Quantum bond vibrations in a C₂₀H₁₄ skeleton with three six-membered rings and one eight-membered ring

In a Su–Schrieffer–Heeger model without Coulomb terms, 20 π electrons in all, each of spin ½, move on 20 carbon atoms, bonded along 1–2–3–4–5–6–7–8–9–10–11–12–13–14–15–16–1, 4–15, 5–12, 7–20–19–18–17–8. The one-electron matrix h has −t on each of the 23 bonds, and each t is the coordinate of its own untruncated oscillator, with the potential (t − 1)²/κ and the quantum ω. In units of an unstrained bond's hopping, κ = 1 and ω = 0.1. Enclose the ground energy E, counted from the free oscillators' zero-point energy.

Bounds are rounded outwards (lower ones down, upper ones up), and both terms of a bond's energy are rounded so as to lower it. The tables' gaps come from the printed numbers.

At t = 1, det(x + h) = x²⁰ − 23x¹⁸ + 221x¹⁶ − 1162x¹⁴ + 3679x¹² − 7263x¹⁰ + 8924x⁸ − 6566x⁶ + 2620x⁴ − 433x² + 1. The occupied Hückel levels are −2.452, −2.208, −1.849, −1.570, −1.452, −1.250, −1.108, −0.878, −0.744, −0.048, which before rounding give −27.121. A Lewis structure that doubles 1–16, 2–3, 4–15, 5–6, 7–20, 8–17, 9–10, 11–12, 13–14, 18–19, at t = 2, gives E ≤ −10·3 = −30.

At any geometry the electrons' energy is at least −tr|X|, with X = h − μ, and tr|X| ≤ tr(A + XA⁻¹X)/2 for every matrix A > 0. That is quadratic in the t's, so H lies above a set of softened harmonic oscillators. For μ = 0 and a diagonal A, each atom adds −A/2. A bond gains −ct², with c the mean of 1/A on its two atoms, and its ground energy is −c/(1 − κc) + (ω/2)(√(1 − κc) − 1).
A = 2.5, as in McClelland's bound, gives E ≥ −20·1.25 − 23(0.6667 + 0.0113) = −40.594. Better, take A = 2.4 on the 14 atoms with two bonds and 2.8 on the six atoms with three bonds:
nine bonds of type 2–2: c = 5/12, 1 − κc = 7/12, energy −0.7143 − 0.0119
ten bonds of type 2–3: c = 65/168, 1 − κc = 103/168, energy −0.6311 − 0.0109
four bonds of type 3–3: c = 5/14, 1 − κc = 9/14, energy −0.5556 − 0.01
So E ≥ −(14·2.4 + 6·2.8)/2 − 9·0.7262 − 10·0.642 − 4·0.5656 = −40.4182.

From above, relaxing the bonds to t = 1 + κp, with p the bond order, moves the levels to −3.79, −3.50, −2.99, −2.52, −2.38, −1.95, −1.77, −1.45, −1.35, −0.47, at an elastic cost of 8.689. From the unrounded levels, that determinant gives E ≤ −35.645, and mixing in states with one phonon and one electron–hole pair gives E ≤ −35.736 (40 ms). The unrounded levels' HOMO–LUMO gap goes from 0.097 to 0.942. The tables give upper minus lower bound relative to the upper bound's gain over Hückel, here 8.615. The choice A = |X|, with μ at the Fermi level, makes the inequality exact at one geometry. At the relaxed one its diagonal is 2.20, 2.20, 2.16, 2.43, 2.40, 1.96, 2.43, 2.42, 2.05, 2.16, 1.97, 2.40, 2.15, 2.12, 2.45, 2.15, 2.16, 2.19, 2.20, 2.15. The first two rows are worked above, and the last bound is a separate certificate with a full matrix A.
A | E ≥ | gap
a number | −40.594 | 56%
by number of bonds | −40.4182 | 54%
|X| with every t ≈ 1.59 | no bound: the oscillators are unstable | undefined
|X| at the relaxed geometry | no bound: the oscillators are unstable | undefined
optimized (60 ms) | −36.132 | 4.6%

The optimized A leaves frequencies of 0.09 to 0.80 times ω. Against the determinant it loses 0.487, 6.8% of that in the potential's minimum and 93.2% in zero-point energy, while the phonon admixture gains 0.091. Uncertified:
bonds | Hückel p | relaxed t | mean t in the lower bound
1–2 | 0.65 | 1.65 | 1.61
1–16 | 0.68 | 1.68 | 1.70
2–3 | 0.67 | 1.68 | 1.69
3–4 | 0.61 | 1.63 | 1.60
4–5 | 0.42 | 1.34 | 1.40
4–15 | 0.55 | 1.59 | 1.56
5–6 | 0.75 | 1.84 | 1.71
5–12 | 0.38 | 1.30 | 1.39
6–7 | 0.38 | 1.31 | 1.42
7–8 | 0.55 | 1.58 | 1.52
7–20 | 0.65 | 1.67 | 1.61
8–9 | 0.37 | 1.29 | 1.39
8–17 | 0.66 | 1.68 | 1.62
9–10 | 0.80 | 1.89 | 1.76
10–11 | 0.49 | 1.36 | 1.50
11–12 | 0.69 | 1.82 | 1.65
12–13 | 0.50 | 1.38 | 1.46
13–14 | 0.78 | 1.87 | 1.80
14–15 | 0.46 | 1.37 | 1.43
15–16 | 0.60 | 1.62 | 1.59
17–18 | 0.61 | 1.63 | 1.66
18–19 | 0.69 | 1.69 | 1.64
19–20 | 0.62 | 1.63 | 1.66

one change | range of relaxed t | E ≥, relaxed A | E ≥, optimized A | E ≤ | gap
ω = 0.03 | as above | unstable | −35.811 | −35.673 | 1.6%
ω = 0.3 | as above | unstable | −36.990 | −35.892 | 13%
ω = 0.5 | as above | unstable | −37.771 | −36.026 | 20%
ω = 1 | as above | unstable | −39.531 | −36.294 | 35%
κ = 0.1 | 1.04 to 1.08 | −28.078 | −28.065 | −27.972 | 11%
κ = 0.2 | 1.07 to 1.16 | −29.000 | −28.977 | −28.826 | 8.9%
κ = 0.3 | 1.10 to 1.25 | −29.906 | −29.879 | −29.681 | 7.7%
κ = 1.2 | 1.33 to 2.08 | unstable | −37.925 | −37.488 | 4.2%
κ = 1.5 | 1.39 to 2.37 | unstable | −40.628 | −40.134 | 3.8%